Power iteration with two-sided bounds for hard-core bosons on a triangle with three tails

The bonds ⟨ij⟩ are 1–2, 1–3, 1–4, 2–3, 2–5, 3–6. N bosons, at most one to a site, have H = Σ [V nᵢnⱼ − t(bᵢ†bⱼ + bⱼ†bᵢ)]. Enclose the lowest eigenvalue E₀ for
  (a) N = 3; t = 2; V = 1
  (b) N = 3; t = 1 on 1–2, 1–3, 2–3 and 3 elsewhere; V = 2 on 1–2, 1–3, 2–3 and 6 elsewhere
  (c) N = 3; t = 3; V = −1
  (d) N = 3; t = 1 on 1–2, 1–3, 2–3 and 3 elsewhere; V = −1 on 1–2, 1–3, 2–3 and 2 elsewhere

Bounds are rounded outwards (lower ones down, upper ones up). Percentages come from the rounded numbers as printed.

(a) No off-diagonal element is positive, so by Perron–Frobenius some ground state is nonnegative and has every symmetry. Up to the site permutations (1 2 3)(4 5 6) and (1 2)(4 5), the amplitudes (with their weights) are ψ₁ on 111000 (1), ψ₂ on 110100 (6), ψ₃ on 110001 (3), ψ₄ on 100110 (6), ψ₅ on 100011 (3), ψ₆ on 000111 (1). The weight w counts the configurations that share an amplitude. H is symmetric for the squared norm Σ wψ², and ⟨H⟩ = Σ wψ(Hψ)/Σ wψ². On the amplitudes, H acts as
  (Hψ)₁ = 3ψ₁ − 6ψ₃
  (Hψ)₂ = −2ψ₃ − 2ψ₄
  (Hψ)₃ = −2ψ₁ − 4ψ₂ + ψ₃ − 4ψ₅
  (Hψ)₄ = −2ψ₂ − ψ₄ − 2ψ₅
  (Hψ)₅ = −4ψ₃ − 4ψ₄ − 2ψ₆
  (Hψ)₆ = −6ψ₅

For any positive ψ, E₀ lies between the least and the greatest ratio Hψ/ψ (Collatz–Wielandt), taken entry by entry. A well-chosen constant minus H amplifies the ground state. Apply 3 − H repeatedly, removing common factors. Each row gives valid bounds, rounded outwards, with the first entry that sets each, and the best are kept:
ψ | Hψ | least ratio | greatest ratio
(1, 1, 1, 1, 1, 1) | (−3, −4, −9, −5, −10, −6) | −10.0000 (ψ₅) | −3.0000 (ψ₁)
(6, 7, 12, 8, 13, 9) | (−54, −40, −80, −48, −98, −78) | −9.0000 (ψ₁) | −5.7142 (ψ₂)
(72, 61, 116, 72, 137, 105) | (−480, −376, −820, −468, −962, −822) | −7.8286 (ψ₆) | −6.1639 (ψ₂)
The last ψ has ⟨H⟩ = (−34560 − 137616 − 285360 − 202176 − 395382 − 86310)/(5184 + 22326 + 40368 + 31104 + 56307 + 11025) ≤ −6.8629.

Hence −7.8286 ≤ E₀ ≤ −6.8629, a gap of 14% of the trial energy's depth below the best unsymmetrized configuration (at 0). Numerically (uncertified) E₀ ≈ −6.8946, so the lower bound has 97% of the slack.

(b) Now
  (Hψ)₁ = 6ψ₁ − 9ψ₃
  (Hψ)₂ = 7ψ₂ − ψ₃ − 3ψ₄
  (Hψ)₃ = −3ψ₁ − 2ψ₂ + 2ψ₃ − 6ψ₅
  (Hψ)₄ = −3ψ₂ + 5ψ₄ − ψ₅
  (Hψ)₅ = −6ψ₃ − 2ψ₄ − 3ψ₆
  (Hψ)₆ = −9ψ₅

Apply 6 − H repeatedly:
ψ | Hψ | least ratio | greatest ratio
(1, 1, 1, 1, 1, 1) | (−3, 3, −9, 1, −11, −9) | −11.0000 (ψ₅) | 3.0000 (ψ₂)
(9, 3, 15, 5, 17, 15) | (−81, −9, −105, −1, −145, −153) | −10.2000 (ψ₆) | −0.2000 (ψ₄)
(135, 27, 195, 31, 247, 243) | (−945, −99, −1551, −173, −1961, −2223) | −9.1482 (ψ₆) | −3.6666 (ψ₂)
The last ψ has ⟨H⟩ = −3076416/384516 ≤ −8.0007.

Hence −9.1482 ≤ E₀ ≤ −8.0007, a gap of 14% of the trial energy's depth below the best unsymmetrized configuration (at 0). Numerically E₀ ≈ −8.0591, so the lower bound has 95% of the slack.

(c) Now
  (Hψ)₁ = −3ψ₁ − 9ψ₃
  (Hψ)₂ = −5ψ₂ − 3ψ₃ − 3ψ₄
  (Hψ)₃ = −3ψ₁ − 6ψ₂ − ψ₃ − 6ψ₅
  (Hψ)₄ = −3ψ₂ − 4ψ₄ − 3ψ₅
  (Hψ)₅ = −6ψ₃ − 6ψ₄ − 3ψ₆
  (Hψ)₆ = −9ψ₅

Apply −H repeatedly:
ψ | Hψ | least ratio | greatest ratio
(1, 1, 1, 1, 1, 1) | (−12, −11, −16, −10, −15, −9) | −16.0000 (ψ₃) | −9.0000 (ψ₆)
(12, 11, 16, 10, 15, 9) | (−180, −133, −208, −118, −183, −135) | −15.0000 (ψ₁) | −11.8000 (ψ₄)
(180, 133, 208, 118, 183, 135) | (−2412, −1643, −2644, −1420, −2361, −1647) | −13.4000 (ψ₁) | −12.0338 (ψ₄)
The last ψ has ⟨H⟩ = −5919024/470562 ≤ −12.5786.

Hence −13.4 ≤ E₀ ≤ −12.5786, a gap of 8.6% of the trial energy's depth below the best unsymmetrized configuration (at −3). Numerically E₀ ≈ −12.5966, so the lower bound has 98% of the slack.

(d) Now
  (Hψ)₁ = −3ψ₁ − 9ψ₃
  (Hψ)₂ = −ψ₃ − 3ψ₄
  (Hψ)₃ = −3ψ₁ − 2ψ₂ − ψ₃ − 6ψ₅
  (Hψ)₄ = −3ψ₂ + ψ₄ − ψ₅
  (Hψ)₅ = −6ψ₃ − 2ψ₄ − 3ψ₆
  (Hψ)₆ = −9ψ₅

Apply −H repeatedly:
ψ | Hψ | least ratio | greatest ratio
(1, 1, 1, 1, 1, 1) | (−12, −4, −12, −3, −11, −9) | −12.0000 (ψ₁) | −3.0000 (ψ₄)
(12, 4, 12, 3, 11, 9) | (−144, −21, −122, −20, −105, −99) | −12.0000 (ψ₁) | −5.2500 (ψ₂)
(144, 21, 122, 20, 105, 99) | (−1530, −182, −1226, −148, −1069, −945) | −10.6250 (ψ₁) | −7.4000 (ψ₄)
The last ψ has ⟨H⟩ = (−220320 − 22932 − 448716 − 17760 − 336735 − 93555)/(20736 + 2646 + 44652 + 2400 + 33075 + 9801) ≤ −10.0610.

Hence −10.625 ≤ E₀ ≤ −10.0610, a gap of 8.0% of the trial energy's depth below the best unsymmetrized configuration (at −3). Numerically E₀ ≈ −10.0975, so the lower bound has 94% of the slack.